Quantum bond vibrations in a C₂₂H₁₆ skeleton with one four-membered ring and three eight-membered rings

In a Su–Schrieffer–Heeger model without Coulomb terms, 22 π electrons in all, each of spin ½, move on 22 carbon atoms, bonded along 1–2–3–4–5–6–7–8–1, 4–14–13–12–11–10–9–5, 10–22–21–20–19–18–17–11, 12–16–15–13. The one-electron matrix h has −t on each of the 25 bonds, and each t is the coordinate of its own untruncated oscillator, with the potential (t − 1)²/κ and the quantum ω. In units of an unstrained bond's hopping, κ = 0.8 and ω = 0.05. Enclose the ground energy E, counted from the free oscillators' zero-point energy.

Bounds are rounded outwards (lower ones down, upper ones up), and both terms of a bond's energy are rounded so as to lower it. The tables' gaps come from the printed numbers.

At t = 1, det(x + h) = x²(x² − 2)²(x¹⁶ − 21x¹⁴ + 176x¹² − 751x¹⁰ + 1717x⁸ − 2015x⁶ + 1057x⁴ − 217x² + 12). The occupied Hückel levels are −2.471, −2.124, −2.021, −1.675, −1.589, −1.414, −1.414, −0.759, −0.553, −0.292, 0, which before rounding give −28.626. A Lewis structure that doubles 1–8, 2–3, 4–14, 5–9, 6–7, 10–22, 11–17, 12–16, 13–15, 18–19, 20–21, at t = 1.8, gives E ≤ −11·2.8 = −30.8.

At any geometry the electrons' energy is at least −tr|X|, with X = h − μ, and tr|X| ≤ tr(A + XA⁻¹X)/2 for every matrix A > 0. That is quadratic in the t's, so H lies above a set of softened harmonic oscillators. For μ = 0 and a diagonal A, each atom adds −A/2. A bond gains −ct², with c the mean of 1/A on its two atoms, and its ground energy is −c/(1 − κc) + (ω/2)(√(1 − κc) − 1).
A = 2.3, as in McClelland's bound, gives E ≥ −22·1.15 − 25(0.6667 + 0.0049) = −42.09. Better, take A = 2.2 on the 16 atoms with two bonds and 2.6 on the six atoms with three bonds:
eleven bonds of type 2–2: c = 5/11, 1 − κc = 7/11, energy −0.7143 − 0.0051
ten bonds of type 2–3: c = 60/143, 1 − κc = 95/143, energy −0.6316 − 0.0047
four bonds of type 3–3: c = 5/13, 1 − κc = 9/13, energy −0.5556 − 0.0042
So E ≥ −(16·2.2 + 6·2.6)/2 − 11·0.7194 − 10·0.6363 − 4·0.5598 = −41.9156.

From above, relaxing the bonds to t = 1 + κp, with p the bond order, moves the levels to −3.51, −3.05, −2.92, −2.49, −2.33, −2.13, −2.10, −1.20, −0.97, −0.63, −0.26, at an elastic cost of 7.422. From the unrounded levels, that determinant gives E ≤ −35.793, and mixing in states with one phonon and one electron–hole pair gives E ≤ −35.844 (40 ms). The unrounded levels' HOMO–LUMO gap goes from 0 to 0.524. The tables give upper minus lower bound relative to the upper bound's gain over Hückel, here 7.218. The choice A = |X|, with μ at the Fermi level, makes the inequality exact at one geometry. At the relaxed one its diagonal is 1.93, 1.91, 1.92, 2.12, 2.15, 1.91, 1.93, 1.92, 1.86, 2.18, 2.21, 2.04, 2.08, 1.93, 1.79, 1.80, 1.89, 1.95, 1.91, 1.93, 1.93, 1.90. The first two rows are worked above, and the last bound is a separate certificate with a full matrix A.
A | E ≥ | gap
a number | −42.09 | 87%
by number of bonds | −41.9156 | 84%
|X| with every t ≈ 1.45 | no bound: A is singular | undefined
|X| at the relaxed geometry | no bound: the oscillators are unstable | undefined
optimized (0.1 s) | −36.172 | 4.5%

The optimized A leaves frequencies of 0.04 to 0.84 times ω. Against the determinant it loses 0.379, 26% of that in the potential's minimum and 74% in zero-point energy, while the phonon admixture gains 0.051. Uncertified:
bonds | relaxed t | mean t in the lower bound
1–2 | 1.26 | 1.43
1–8 | 1.71 | 1.55
2–3 | 1.71 | 1.54
3–4 | 1.26 | 1.42
4–5 | 1.55 | 1.35
4–14 | 1.37 | 1.42
5–6 | 1.24 | 1.40
5–9 | 1.40 | 1.45
6–7 | 1.71 | 1.56
7–8 | 1.25 | 1.42
9–10 | 1.58 | 1.53
10–11 | 1.28 | 1.29
10–22 | 1.35 | 1.38
11–12 | 1.62 | 1.58
11–17 | 1.32 | 1.33
12–13 | 1.16 | 1.22
12–16, 13–15 | 1.34 | 1.31
13–14 | 1.63 | 1.58
15–16 | 1.61 | 1.61
17–18 | 1.66 | 1.63
18–19 | 1.35 | 1.37
19–20, 21–22 | 1.64 | 1.61
20–21 | 1.36 | 1.38

one change | range of relaxed t | E ≥, relaxed A | E ≥, optimized A | E ≤ | gap
ω = 0.03 | as above | unstable | −36.060 | −35.824 | 3.3%
ω = 0.3 | as above | unstable | −37.405 | −36.051 | 18%
ω = 0.5 | as above | unstable | −38.241 | −36.183 | 27%
ω = 1 | as above | unstable | −40.075 | −36.439 | 47%
κ = 0.1 | 1.03 to 1.08 | unstable | −29.618 | −29.506 | 13%
κ = 0.2 | 1.06 to 1.17 | unstable | −30.551 | −30.392 | 9.0%
κ = 0.3 | 1.08 to 1.26 | unstable | −31.479 | −31.284 | 7.3%
κ = 1.2 | 1.26 to 2.08 | unstable | −40.045 | −39.638 | 3.7%
κ = 1.5 | 1.31 to 2.38 | unstable | −43.012 | −42.569 | 3.2%